Two coupled potential curves

(a) A particle on the line with two internal states has H = −d²/dx² + [[V₁, C], [C, V₂]] (ħ²/2m = 1), with V₁ = x², V₂ = 4x² − 4x and C = x. Enclose its lowest energy E₀.
(b) As in (a), with V₂ = 4x² − 4x + 1.
(c) As in (a), with V₂ = 4x² − 4x + 2.

Bounds are rounded outwards (lower ones down, upper ones up). Gaps and percentages come from the rounded numbers as printed.

(a) Each channel obeys −d²/dx² ≥ W′ − W² with a W of its own. So with Uᵢ = Vᵢ + Wᵢ′ − Wᵢ², H ≥ E if U₁ > E and (U₁ − E)(U₂ − E) ≥ C² everywhere.

Take W₁ = W₂ = 2x/3 − 1/3, and E = −2/3. Then
  U₁ − E = 5x²/9 + 4x/9 + 11/9 = (5/9)(x + 2/5)² + 17/15
  U₂ − E = 32x²/9 − 32x/9 + 11/9
  (U₁ − E)(U₂ − E) − C² = 160x⁴/81 − 32x³/81 + 22x²/9 − 308x/81 + 121/81 = (160/81)x²(x − 1/10)² + (196/81)(x − 11/14)² + 2x²/405
so E₀ ≥ −2/3 > −0.667.

Take W₁ = 5x/6 − 1/6 and W₂ = 5x/3 − 1, and E = 1/5. Then
  U₁ − E = 11x²/36 + 5x/18 + 109/180 = (11/36)(x + 5/11)² + 179/330
  U₂ − E = 11x²/9 − 2x/3 + 7/15
  (U₁ − E)(U₂ − E) − C² = 121x⁴/324 + 11x³/81 − 49x²/162 − 37x/135 + 763/2700 = (121/324)(x² + 2x/11 − 3/5)² + (2/15)(x − 13/18)² + 191/2430
so E₀ ≥ 1/5 = 0.2.

Upper bound. Put exp(−a(x − bᵢ)²/2) in channel i, with overlap exp(−a(b₁ − b₂)²/4). For a = 5/3, b₁ = 2/3 and b₂ = 2/3, the channels' energies are 5/6 + 3/10 + 4/9 = 71/45 and 5/6 + 6/5 − 8/9 = 103/90, and their coupling is 2/3. So E₀ ≤ 49/36 − √((13/60)² + 4/9) = 49/36 − √1769/60 < 0.661.

So 0.200 ≤ E₀ ≤ 0.661, a gap of 26% of the height above the lower adiabatic curve's minimum (1.77). Numerically (uncertified) E₀ ≈ 0.5768. On the same scale the lower bounds −0.667 and 0.200 miss it by 70% and 21%, and the upper by 4.8%.

(b) Take W₁ = W₂ = 3x/4 − 3/8, and E = 1/4. Then
  U₁ − E = 7x²/16 + 9x/16 + 23/64 = (7/16)(x + 9/14)² + 5/28
  U₂ − E = 55x²/16 − 55x/16 + 87/64
  (U₁ − E)(U₂ − E) − C² = 385x⁴/256 + 55x³/128 − 565x²/512 − 241x/512 + 2001/4096 = (385/256)(x² + x/7 − 5/12)² + (5/42)(x − 49/40)² + 281/5760
so E₀ ≥ 1/4 = 0.25.

Take W₁ = 5x/6 − 1/6 and W₂ = 5x/3 − 5/6, and E = 1/2. Then
  U₁ − E = 11x²/36 + 5x/18 + 11/36 = (11/36)(x + 5/11)² + 8/33
  U₂ − E = 11x²/9 − 11x/9 + 53/36
  (U₁ − E)(U₂ − E) − C² = 121x⁴/324 − 11x³/324 − 223x²/432 + 23x/648 + 583/1296 = (x + 1)²[(121/324)(x − 23/22)² + 19/528] + (361/1584)(x − 3/19)²
so E₀ ≥ 1/2 = 0.5.

For a = 1, b₁ = 0 and b₂ = 1, the channels' energies are 1/2 + 1/2 = 1 and 1/2 + 2 + 1 = 7/2, and their coupling is e^(−1/4)/2. So E₀ ≤ 9/4 − √((5/4)² + e^(−1/2)/4) < 0.95.

So 0.50 ≤ E₀ ≤ 0.95, a gap of 36% of the height above the lower adiabatic curve's minimum (1.26). Numerically (uncertified) E₀ ≈ 0.843. On the same scale the lower bounds 0.25 and 0.50 miss it by 47% and 27%, and the upper by 8.5%.

(c) Take W₁ = W₂ = 4x/5 − 1/5, and E = 3/5. Then
  U₁ − E = 9x²/25 + 8x/25 + 4/25 = (4/25)(x + 1)² + x²/5
  U₂ − E = 84x²/25 − 92x/25 + 54/25
  (U₁ − E)(U₂ − E) − C² = 756x⁴/625 − 156x³/625 − 539x²/625 + 64x/625 + 216/625 = (x − 2/3)²[(756/625)(x + 71/126)² + 863/28875] + (1/275)(x + 20/3)²
so E₀ ≥ 3/5 = 0.6.

Take W₁ = 3x/4 − 1/20 and W₂ = 7x/4 − 3/4, and E = 7/10. Then
  U₁ − E = 7x²/16 + 3x/40 + 19/400 = (7/16)(x + 3/35)² + 31/700
  U₂ − E = 15x²/16 − 11x/8 + 199/80
  (U₁ − E)(U₂ − E) − C² = 105x⁴/256 − 17x³/32 + 19x²/640 + 97x/800 + 3781/32000 = (105/256)(x² − 68x/105 − 1/5)² + (73/3360)(x + 126/365)² + 5791/58400
so E₀ ≥ 7/10 = 0.7.

For a = 1, b₁ = 0 and b₂ = 1, the channels' energies are 1/2 + 1/2 = 1 and 1/2 + 2 + 2 = 9/2, and their coupling is e^(−1/4)/2. So E₀ ≤ 11/4 − √((7/4)² + e^(−1/2)/4) < 0.958.

So 0.700 ≤ E₀ ≤ 0.958, a gap of 29% of the height above the lower adiabatic curve's minimum (0.899). Numerically (uncertified) E₀ ≈ 0.8991. On the same scale the lower bounds 0.600 and 0.700 miss it by 33% and 22%, and the upper by 6.6%.